XY network of six spins with a mode that stretches one bond and shortens another

With Pauli matrices X, Y, Z, and no cut-off on the quanta, whose energy is the unit,
H = h + a†a + gV(a + a†), g = 0.4,
h = 0.5(X₁X₂ + Y₁Y₂ + X₁X₅ + Y₁Y₅ + X₂X₃ + Y₂Y₃ + X₂X₅ + Y₂Y₅ + X₂X₆ + Y₂Y₆ + X₃X₄ + Y₃Y₄ + X₃X₆ + Y₃Y₆ + X₄X₅ + Y₄Y₅ + X₄X₆ + Y₄Y₆ + X₅X₆ + Y₅Y₆),
V = −X₃X₄ − Y₃Y₄ + X₄X₅ + Y₄Y₅.
Enclose the lowest energy E.

Bounds are rounded outwards (lower ones down, upper ones up). Gaps come from the printed numbers.

h has the lowest level −3.659. With |A|² = A†A, dropping |a + gV|² leaves h − 0.16V² ≥ −4.522, where
V² = 4 − 2(Z₃Z₄ + X₃X₅ + Y₃Y₅ + Z₄Z₅).
The bound ignores the commutators
C = [h, V] = i(X₁Y₄Z₅ − Y₁X₄Z₅ − X₂Z₃Y₄ + Y₂Z₃X₄ + X₂Y₄Z₅ − Y₂X₄Z₅ + X₃Z₄Y₆ − Y₃Z₄X₆ + Z₃X₄Y₆ − Z₃Y₄X₆ − X₄Z₅Y₆ + Y₄Z₅X₆ − Z₄X₅Y₆ + Z₄Y₅X₆) + 2i(X₃Z₄Y₅ − Y₃Z₄X₅),
D = [V, C] = −2(X₁X₅ + Y₁Y₅ + X₂X₃ + Y₂Y₃ + X₂X₅ + Y₂Y₅ + X₃X₆ + Y₃Y₆ + X₅X₆ + Y₅Y₆) − 4(X₃X₄ + Y₃Y₄ + X₄X₅ + Y₄Y₅ + X₄X₆ + Y₄Y₆) + 2(X₁X₃Z₄Z₅ + Y₁Y₃Z₄Z₅ + X₂X₃Z₄Z₅ + X₂Z₃Z₄X₅ + Y₂Y₃Z₄Z₅ + Y₂Z₃Z₄Y₅ − X₃X₄Y₅Y₆ − X₃Y₄Y₅X₆ + X₃Z₄Z₅X₆ − Y₃X₄X₅Y₆ − Y₃Y₄X₅X₆ + Y₃Z₄Z₅Y₆ + Z₃Z₄X₅X₆ + Z₃Z₄Y₅Y₆) + 4(X₃Y₄X₅Y₆ + Y₃X₄Y₅X₆),
C†C = 22 + 2(X₁X₂ + Y₁Y₂ − Z₁Z₄ + X₁X₆ + Y₁Y₆ + X₃X₄ + Y₃Y₄ − X₃X₅ − Y₃Y₅ − Z₃Z₆ + X₄X₅ + Y₄Y₅ − Z₅Z₆) − 4(Z₂Z₄ − X₂X₆ − Y₂Y₆ − X₃X₆ − Y₃Y₆ + Z₄Z₆ − X₅X₆ − Y₅Y₆) − 16Z₃Z₅ − 2(X₁X₂Z₃Z₅ + Y₁Y₂Z₃Z₅ + X₁Z₃Z₅X₆ + Y₁Z₃Z₅Y₆ − X₁X₄X₅X₆ − X₁X₄Y₅Y₆ − Y₁Y₄X₅X₆ − Y₁Y₄Y₅Y₆ − X₂X₃X₄X₆ − X₂Y₃X₄Y₆ − Y₂X₃Y₄X₆ − Y₂Y₃Y₄Y₆ − X₂X₄X₅X₆ − X₂X₄Y₅Y₆ − Y₂Y₄X₅X₆ − Y₂Y₄Y₅Y₆ + X₃X₄Z₅Z₆ + Y₃Y₄Z₅Z₆ + Z₃X₄X₅Z₆ + Z₃Y₄Y₅Z₆) + 4(X₁X₃X₄X₅ + X₁Y₃X₄Y₅ + Y₁X₃Y₄X₅ + Y₁Y₃Y₄Y₅ + Z₂Z₃Z₄Z₅ − X₂Z₃Z₅X₆ − Y₂Z₃Z₅Y₆ + Z₃Z₄Z₅Z₆) + 8(X₂X₃X₄X₅ + X₂Y₃X₄Y₅ + Y₂X₃Y₄X₅ + Y₂Y₃Y₄Y₅ + X₃X₄X₅X₆ + X₃Y₄X₅Y₆ + Y₃X₄Y₅X₆ + Y₃Y₄Y₅Y₆).

Eigenstates have ⟨[H, Va]⟩ = ⟨(C − V)a − gV²⟩ = 0. Adding cg times this and its adjoint turns the square into |a + g(1 − c)V − gcC|², and leaves h − g²[(1 + c²)V² − c(1 − c)D + c²C†C]. Its lowest level, a lower bound on E for any c, is at least −4.454 at c = 0.05, −4.414 at 0.1, −4.401 at 0.15, −4.416 at 0.2 and −4.466 at 0.25 (near the best of eleven values tried, 20 ms in all). For c = 0.15 the operator is
h − 0.1636V² + 0.0204D − 0.0036C†C.

The adiabatic bound works with the coordinate q = (a + a†)/2 instead. The zero-point energy of an oscillator of frequency κ gives a†a ≥ (1 − κ²)q² − (1 − κ)/2, and what is left can be minimized at each q. The lowest level of h + 0.8qV is concave in q, so it lies above its chords, and its slope is at most 2.32 in size. At q = −1.4, −1.2, …, 1.4 it is at least −6.042, −5.644, −5.255, −4.88, −4.522, −4.19, −3.894, −3.66, −3.553, −3.681, −3.961, −4.295, −4.655, −5.033, −5.423. With κ = 0.25 the worst piece is −3.31 + 1.945q + 0.9375q² − 0.375, at q ≈ −1.037, so E ≥ −4.694. A finer and wider grid gives −4.693 at κ = 0.25, and a coherent state at q = −0.95 gives E ≤ −4.257.

Ritz gives −4.033 with 1 quantum, −4.198 with 2, −4.2937 with 4 and −4.3033900 with 8. From below, E ≥ x if every 64×64 pivot Fₙ = h + n − x − (n + 1)g²VFₙ₊₁⁻¹V is positive, where a completed square shows Fₙ ≥ n/2 for large n. With that and Ritz at 19 quanta, E is in [−4.3034000, −4.3033999] (0.1 s). Relative to the shift from h's level (≈ 0.644) the gaps are 34% (square), 15% (commutator) and 60% (adiabatic).

uncertified means | h | V² | D | C†C
lowest level at c = 0 | −3.57 | 5.93 | 10.40 | 14.81
at c = 0.15 | −3.50 | 6.30 | 8.57 | 13.90
Ritz state, with ⟨a†a⟩ ≈ 0.82 | −3.39 | 6.51 | 10.24 | 23.37

As g varies, with the lower bounds on the left:
g | square | commutator (c) | adiabatic (κ) | E | coherent state
0.1 | −3.708 | −3.696 (0.2) | −3.804 (0.85) | [−3.688, −3.687] | −3.674
0.2 | −3.858 | −3.813 (0.2) | −4.005 (0.65) | [−3.779, −3.778] | −3.738
0.3 | −4.123 | −4.037 (0.15) | −4.286 (0.4) | [−3.966, −3.965] | −3.909
0.4 | −4.522 | −4.401 (0.15) | −4.693 (0.25) | [−4.304, −4.303] | −4.257
0.6 | −5.815 | −5.695 (0.1) | −6.044 (0.1) | [−5.589, −5.588] | −5.566
0.8 | −7.855 | −7.742 (0.05) | −8.141 (0.05) | [−7.663, −7.662] | −7.653